Error bounds on the dipole moment μ_y of NH₂CHCHCHS

C₃H₅NS is the planar all-trans zigzag NH₂–CH–CH–CH–S, numbered 1 to 5 in that order. Its chain bonds lie in the yz plane at ±30° to +y, with the even atoms towards +z, and all its angles are 120°. It has N1–C2 = 1.36, C2–C3 = 1.38, C3–C4 = 1.43, C4–S5 = 1.66, N–H = 1.01 and C–H = 1.09 Å. Ĥ is the Coulomb Hamiltonian of 6 π electrons (40 more are frozen) in 5 orbitals: π₁² π₂² π₃² of Hartree–Fock (RHF) in cc-pVDZ, and the 2 virtual π combinations closest to the STO-3G space. Its rounded integrals define a finite-basis problem, not the continuum one. Energies are in mEh, with totals counted from E(RHF) = −568.471 Eh. The Fock levels are π₁ −539 (57% on N1), π₂ −418 (34% on C4), π₃ −289 (45% on S5), π₄ 146 (38% on C4) and π₅ 340 (40% on C3). Percentages are uncertified weights of orbitals on atoms and, below, of vectors in excitations i → a of the RHF determinant (only the largest are listed).

ψ is the lowest of 50 ¹A′ states (in Cs), and A is the dipole moment μ_y, Σqy over all charges q, about the centre of nuclear charge (in D). Operators are projected on these states. Atomic orbitals are the valence STO-3G functions, projected on the active orbitals and Löwdin-orthogonalized. Enclose ⟨A⟩ in ψ from the means E, a and standard deviations σ, Δ of Ĥ, A in trial states φ: the normalized Møller–Plesset wavefunctions through a given order. A sharp floor under the second level may be used. Bounds are rounded outwards. Widths are taken from the printed bounds; other table entries, intermediate steps and diagnostics use unrounded values.

As an exception, ratios quoted in the text come from the printed numbers. Bounds on sin θ and the margin after ± are rounded up, and the worst-case cos θ down.

The one-electron matrix of A has the rounded eigenvalues −10.41, −3.92, 2.25, 7.81, 13.6, and the frozen electrons add −22.88. Filling the unrounded ones from either end with 3 pairs gives A₋ = −47.1 ≤ A ≤ A₊ = 24.5. Shell by shell, RHF gives −22.885 (frozen electrons) + 2×10.285 (π₁) − 2×0.988 (π₂) − 2×1.503 (π₃) ≈ −7.30. The determinant's Δ² = 2×5.57² (π₃ → π₄) + 2×0.800² (π₂ → π₅) + … ≈ 8.03², and its σ² = 169² is 15% π₂² → π₄², 15% π₃² → π₄² and 14% π₂ π₃ → π₄ π₅. The second ¹A′ level (84% π₃ → π₄), rounded down, is β = 202. A verified Cholesky factorization of Ĥ − β plus a rank-one term proves that only ψ lies below it (this step needs the whole matrix, and is not timed below).

Write ψ = φ cos θ + χ sin θ, with χ ⊥ φ. Any admixture of levels above β adds to the spread of φ's energy, so (Temple, Eckart) tan θ ≤ σ/(β − E), which for order 1 is 65.36/(202 + 30.6): at worst, sin θ = 0.271 and cos θ = 0.9625. If B ⪰ 0 has mean b in φ, Cauchy–Schwarz gives ⟨B⟩ ≥ ⟨ψ|B|φ⟩²/b ≥ (b cos θ − Δ sin θ)²/b for a positive bracket (Weinhold). Here a = −7.23 and Δ = 7.543. For B = A + 47.1 the bracket is 39.87×0.9625 − 7.543×0.271 = 36.33, so ⟨A⟩ ≥ −47.1 + 36.33²/39.87 ≈ −14.0. For B = 24.5 − A the bracket is 31.73×0.9625 − 7.543×0.271 = 28.50, so ⟨A⟩ ≤ 24.5 − 28.50²/31.73 ≈ −1. Without Δ, the bound a ± (A₊ − A₋) sin θ = −7.23 ± 19.4 is 3.0 times as wide.

The same steps for each trial state, with the milliseconds taken to find it, give:
φ | dimension | ms | E | σ | a | Δ | sin θ ≤ | lower | upper
RHF | 1 | <0.1 | 0.0 | 169 | −7.30 | 8.03 | 0.642 | −31.0 | 12.9
order 1 | 28 | 0.1 | −30.6 | 65.4 | −7.23 | 7.54 | 0.271 | −14.0 | −1.1
order 2 | 50 | 0.1 | −35.9 | 33.1 | −6.85 | 7.49 | 0.138 | −9.7 | −4.2
order 3 | 50 | 0.2 | −37.4 | 18.5 | −6.51 | 7.45 | 0.0771 | −7.9 | −5.1
order 4 | 50 | 0.2 | −37.8 | 10.5 | −6.28 | 7.41 | 0.0440 | −7.1 | −5.5
order 6 | 50 | 0.2 | −38.0 | 3.35 | −6.07 | 7.36 | 0.0140 | −6.29 | −5.85
order 8 | 50 | 0.3 | −38.0 | 0.982 | −6.01 | 7.34 | 0.00410 | −6.07 | −5.94

The RHF value, −7.299, is first excluded by order 4, and order 8 proves that correlation in this space raises ⟨A⟩ by 1.22 to 1.36 D. ⟨A⟩ is negative, as order 1 is the first to prove. The width at order 8 is 9.9% of 1.31, the distance from RHF's −7.30 to the uncertified true −5.99.

Diagonalization (uncertified) gives E₀ = −38.05 and ⟨A⟩ = −5.989, and locates the slack. For some of the trial states, the table compares the bound on sin θ that an exact E₀ would allow with the true value, and then shows what the error χ is made of and how much it changes ⟨A⟩:
φ | E − E₀ | Eckart's √((E − E₀)/(β − E₀)) | true sin θ | χ | cosine of χ and (A − a)φ | linear term, sin 2θ ⟨χ, Aφ⟩ | ⟨A⟩ − a
order 1 | 7.4 | 0.18 | 0.13 | 58% doubles | 0.61 | 1.2 | 1.2
order 2 | 2.2 | 0.095 | 0.077 | 47% singles | 0.75 | 0.86 | 0.86
order 3 | 0.68 | 0.054 | 0.044 | 49% singles | 0.79 | 0.52 | 0.52
order 4 | 0.21 | 0.030 | 0.025 | 47% singles | 0.80 | 0.29 | 0.29
order 6 | 0.020 | 0.0091 | 0.0072 | 45% doubles | 0.75 | 0.080 | 0.080

At order 2, the bound on sin θ is 1.8 times the truth: it allows for an error only 240 above E₀, while the root-mean-square excitation is 432.

With order 8's sin θ ≤ 0.00410, other observables are bounded too:
observable | range | RHF | a | Δ | lower | upper
π population of C2, the number of electrons in its atomic orbital | [0, 2] | 0.827 | 0.893 | 0.614 | 0.887 | 0.899
C2–S5 spin correlation, the scalar product of the π spins on the two atoms | [−0.75, 0.25] | −0.0356 | −0.0746 | 0.317 | −0.0773 | −0.0720

Varying C4–S5, with new orbitals, order 8 gives:
C4–S5 | β − E | σ | sin θ ≤ | range | a | Δ | lower | upper
1.50 Å | 275 | 0.677 | 0.00246 | [−46.8, 23.5] | −5.093 | 6.84 | −5.127 | −5.058
1.66 Å | 240 | 0.982 | 0.00410 | [−47.1, 24.5] | −6.01 | 7.34 | −6.07 | −5.94
1.80 Å | 206 | 1.29 | 0.00628 | [−47.2, 25.5] | −6.98 | 7.80 | −7.09 | −6.88
2.00 Å | 169 | 1.32 | 0.00782 | [−47, 27.4] | −9.00 | 8.24 | −9.13 | −8.86

So ⟨A⟩ falls at each step from 1.50 Å to 2.00 Å.